An electron in a layer with an electric field: hypervirial bounds

In effective atomic units, H = −½ d²/dz² + 0.02z acts in the 1D continuum region 0 < z < 6, with ψ = 0 on both walls. The electric force is 0.02, towards the left wall. Use moments of the density to locate E, the lowest level, and its force on the wall at z = R = 6, meaning −∂E/∂R at fixed potential.

Bounds, including intermediate ones, are rounded outwards (lower ones down, upper ones up), and the e at which the search starts is rounded down. Gaps come from the printed numbers.

With z = 6x and e = 72E, u = ψ obeys −u″ + Qu = eu, where Q = (216/25)x. Let ∫u² dx = 1 and w = u′(1)². For g(0) = 0, the commutator with g∂ + ∂g gives ⟨Dg⟩ = g(1)w, where Dg = ½g‴ + 2(e − Q)g′ − Q′g. So
  g = x: w = 2e − (648/25)⟨x⟩
  g = x²: w = 4e⟨x⟩ − (216/5)⟨x²⟩
  g = x³: w = 6e⟨x²⟩ + 3 − (1512/25)⟨x³⟩
  g = x⁴: w = 8e⟨x³⟩ + 12⟨x⟩ − (1944/25)⟨x⁴⟩
  g = x⁵: w = 10e⟨x⁴⟩ + 30⟨x²⟩ − (2376/25)⟨x⁵⟩
  g = x⁶: w = 12e⟨x⁵⟩ + 60⟨x³⟩ − (2808/25)⟨x⁶⟩
  g = x⁷: w = 14e⟨x⁶⟩ + 105⟨x⁴⟩ − (648/5)⟨x⁷⟩
If Dg > 0 inside and g(1) ≤ 0, the two sides have opposite signs, so no level has that e. Dg is linear in e, so checking two energies excludes all between. The windows below are placed knowing the levels, from local-energy bounds.

Since 0.02z ≥ 0, and the lowest level without it is at least 0.137, E ≥ 0.1370. The search therefore starts at e = 9.

g = x − 4x² + 4x³ − x⁴ has g(1) = 0 and
  Dg = e(2 − 16x + 24x² − 8x³) + 12 − (948/25)x + (864/5)x² − (6048/25)x³ + (1944/25)x⁴.
At e = 9 that is 30 − (4548/25)x + (1944/5)x² − (7848/25)x³ + (1944/25)x⁴, which stays above 0.71 on 0 < x < 1, coming closest near x = 1.
At e = 10 that is 32 − (4948/25)x + (2064/5)x² − (8048/25)x³ + (1944/25)x⁴, which stays above 0.25 on 0 < x < 1, coming closest near x = 0.41.
This excludes 9 ≤ e ≤ 10.

g = 2x − 6x² − 13x³ + 45x⁴ − 40x⁵ + 12x⁶ has g(1) = 0 and
  Dg = e(4 − 24x − 78x² + 360x³ − 400x⁴ + 144x⁵) − 39 + (12204/25)x − (4704/5)x² + (37656/25)x³ − (17496/5)x⁴ + (19008/5)x⁵ − (33696/25)x⁶.
At e = 10 that is 1 + (6204/25)x − (8604/5)x² + (127656/25)x³ − (37496/5)x⁴ + (26208/5)x⁵ − (33696/25)x⁶, which stays above 0.9 on 0 < x < 1, coming closest near x = 0.
At e = 12 that is 9 + (5004/25)x − (9384/5)x² + (145656/25)x³ − (41496/5)x⁴ + (27648/5)x⁵ − (33696/25)x⁶, which stays above 0.26 on 0 < x < 1, coming closest near x = 0.41.
This excludes 10 ≤ e ≤ 12.

g = x − 18x² + 48x³ + 9x⁴ − 144x⁵ + 152x⁶ − 48x⁷ has g(1) = 0 and
  Dg = e(2 − 72x + 288x² + 72x³ − 1440x⁴ + 1824x⁵ − 672x⁶) + 144 + (2052/25)x − (17712/5)x² + (155424/25)x³ − (143496/25)x⁴ + (342144/25)x⁵ − (426816/25)x⁶ + (31104/5)x⁷.
At e = 22 that is 188 − (37548/25)x + (13968/5)x² + (195024/25)x³ − (935496/25)x⁴ + (1345344/25)x⁵ − (796416/25)x⁶ + (31104/5)x⁷, which stays above 0.22 on 0 < x < 1, coming closest near x = 0.61.
At e = 27 that is 198 − (46548/25)x + (21168/5)x² + (204024/25)x³ − (1115496/25)x⁴ + (1573344/25)x⁵ − (880416/25)x⁶ + (31104/5)x⁷, which stays above 1.4 on 0 < x < 1, coming closest near x = 0.70.
This excludes 22 ≤ e ≤ 27.

Local-energy bounds show that the lowest level is the only one between e = 12 and 22, with the next Δ ≈ 29.7 higher. For each degree of g, linear programs extend chains of excluded windows inwards from those two values until the steps become small, each aimed part of the way to the known level and checked exactly. On what is left, any g with g(1) = 1 puts w between the extremes of Dg.
degree | new windows | e ≥ | e ≤ | gap/Δ | w ≥ | w ≤ | seconds
4 | 0 | 12 | 22 | 0.34 | 11 | 31 | 0.04
6 | 10 | 12.9 | 15.7 | 0.094 | 13.6 | 18.6 | 0.2
8 | 12 | 14.03 | 14.20 | 0.0057 | 15.61 | 15.91 | 0.3
10 | 12 | 14.1036 | 14.1124 | 3.0e-4 | 15.738 | 15.754 | 0.4
12 | 16 | 14.10735 | 14.10812 | 2.6e-5 | 15.7447 | 15.7462 | 0.6
The best of these give 0.195935 ≤ E ≤ 0.195947, and the force w/(2R³) = w/432 lies between 0.0364460 and 0.0364496.

The eigenfunction has e ≈ 14.108, ⟨x⟩ ≈ 0.48110 and ⟨x²⟩ ≈ 0.26396 (uncertified), so the first relation reads w ≈ 28.216 − 12.470 ≈ 15.7.